Proving the ground-state spin of a ligand-centred triangle of ions of spin 3/2, 1/2 and 1/2, with a hole as the crystal field varies

The cluster has seven orbitals and eight electrons, with model parameters in eV:
- ion A: orbitals d₁, d₂ and d₃ at ε = −9; U = 6, J = 1
- ions B and C: orbital d₁ at ε = −1; U = 6
- ligand L: orbitals x and y at ε = −6; U = 3, J = 0.6
Each atom has Σ εᵢnᵢ + U Σ nᵢ↑nᵢ↓, plus Kanamori's (U − 5J/2)nᵢnⱼ − 2J Sᵢ·Sⱼ + J(c†ᵢ↑c†ᵢ↓cⱼ↓cⱼ↑ + h.c.) for each pair of its orbitals. The hopping −t Σσ (c†ᵢσ cⱼσ + h.c.) has t = 1.5 for A(d₁)–L(x); t = −0.75 for B(d₁)–L(x) and C(d₁)–L(x); t = 1.3 for B(d₁)–L(y); t = −1.3 for C(d₁)–L(y).

Let H(λ) be this Hamiltonian with λ eV added to the levels of A(d₁), B(d₁) and C(d₁). E(S) is the finite model's lowest energy with eight electrons and total spin S. Which spin is lowest at each point of 3 ≤ λ ≤ 6?

Lower bounds are rounded down, intervals where the spin is proved are rounded inwards, and those that contain a crossing outwards. Percentages come from the printed intervals.

Values on a grid prove nothing in between, but each E is a minimum of functions linear in λ, and so is concave. It therefore lies above the chord through any two lower bounds, between their points, and below the straight line ⟨H(λ)⟩ of any one trial state, whose slope is that state's occupation of the raised orbitals. The lower bounds below come from verified Cholesky factorizations (the numbers of multiplets are 490 for S = 0 and 588 for S = 1; 1.1 s in all), and the lines from the lowest state at each point, rounded upwards.

λ | E(0) ≥ | line above E(0) | E(1) ≥ | line above E(1) | other spins ≥
3 | −26.8568 | −31.3693 + 1.5042λ | −27.2537 | −34.4835 + 2.41λ | −27.1745
3.45 | −26.1930 | −31.1859 + 1.4473λ | −26.2231 | −31.2473 + 1.4564λ | −26.1098
4 | −25.4140 | −30.9619 + 1.387λ | −25.4396 | −31.0176 + 1.3946λ | −24.8334
4.5 | −24.7325 | −30.7628 + 1.3401λ | −24.7547 | −30.8134 + 1.3465λ | −23.6938
4.6 | −24.5989 | −30.7238 + 1.3316λ | −24.6205 | −30.7735 + 1.3377λ | −23.4681
4.65 | −24.5407 | −26.3981 + 0.3995λ | −24.5537 | −30.7536 + 1.3334λ | −23.3554
4.7 | −24.5209 | −26.3733 + 0.3942λ | −24.4871 | −30.7338 + 1.3292λ | −23.2429
6 | −24.0860 | −25.7814 + 0.2826λ | −22.8216 | −30.2563 + 1.2392λ | −20.3684

The lines above E(0) from λ = 4.7 and 6 meet at λ ≈ 5.30376, at a height of −24.2826. The nearest rival chord, under E(1), is at −23.7136 there and clears both ends too, so S = 0 on that whole interval. Between λ = 4.65 and 4.7, the chord under E(0) minus the line −30.7536 + 1.3334λ above E(1) goes from 0.01259 to −0.03428, which gives S = 1 from 4.65 up to 4.6634. Between λ = 6 and 4.7, the chord under E(1) minus the line −25.7814 + 0.2826λ above E(0) goes from 1.2642 to −0.03392, which gives S = 0 from 6 down to 4.734. The points were chosen one at a time, each near the middle of a long stretch that was still open. Using every interval's chords and the lines from its two ends, they decide this much:

point added | proved | share of the range left open
3 and 6 | S = 1 on (3, 3.26); S = 0 on (4.95, 6) | 56%
4 | S = 1 on (3, 3.41) and (3.48, 4.03); S = 0 on (4.77, 6) | 27%
4.5 | S = 1 on (3, 3.41) and (3.48, 4.52); S = 0 on (4.75, 6) | 10%
4.6 | S = 1 on (3, 3.41) and (3.48, 4.62); S = 0 on (4.74, 6) | 6.3%
4.7 | S = 1 on (3, 3.41) and (3.48, 4.63); S = 0 on (4.67, 6) | 3.7%
3.45 | S = 1 on (3, 4.637); S = 0 on (4.665, 6) | 0.93%
4.65 | S = 1 on (3, 4.6634); S = 0 on (4.6643, 6) | 0.030%

The triplet and the singlet cross somewhere in 4.6634 ≤ λ ≤ 4.6643. At λ = 4.65 their lines' slopes are 1.3334 and 0.3995, so raising λ favours the singlet.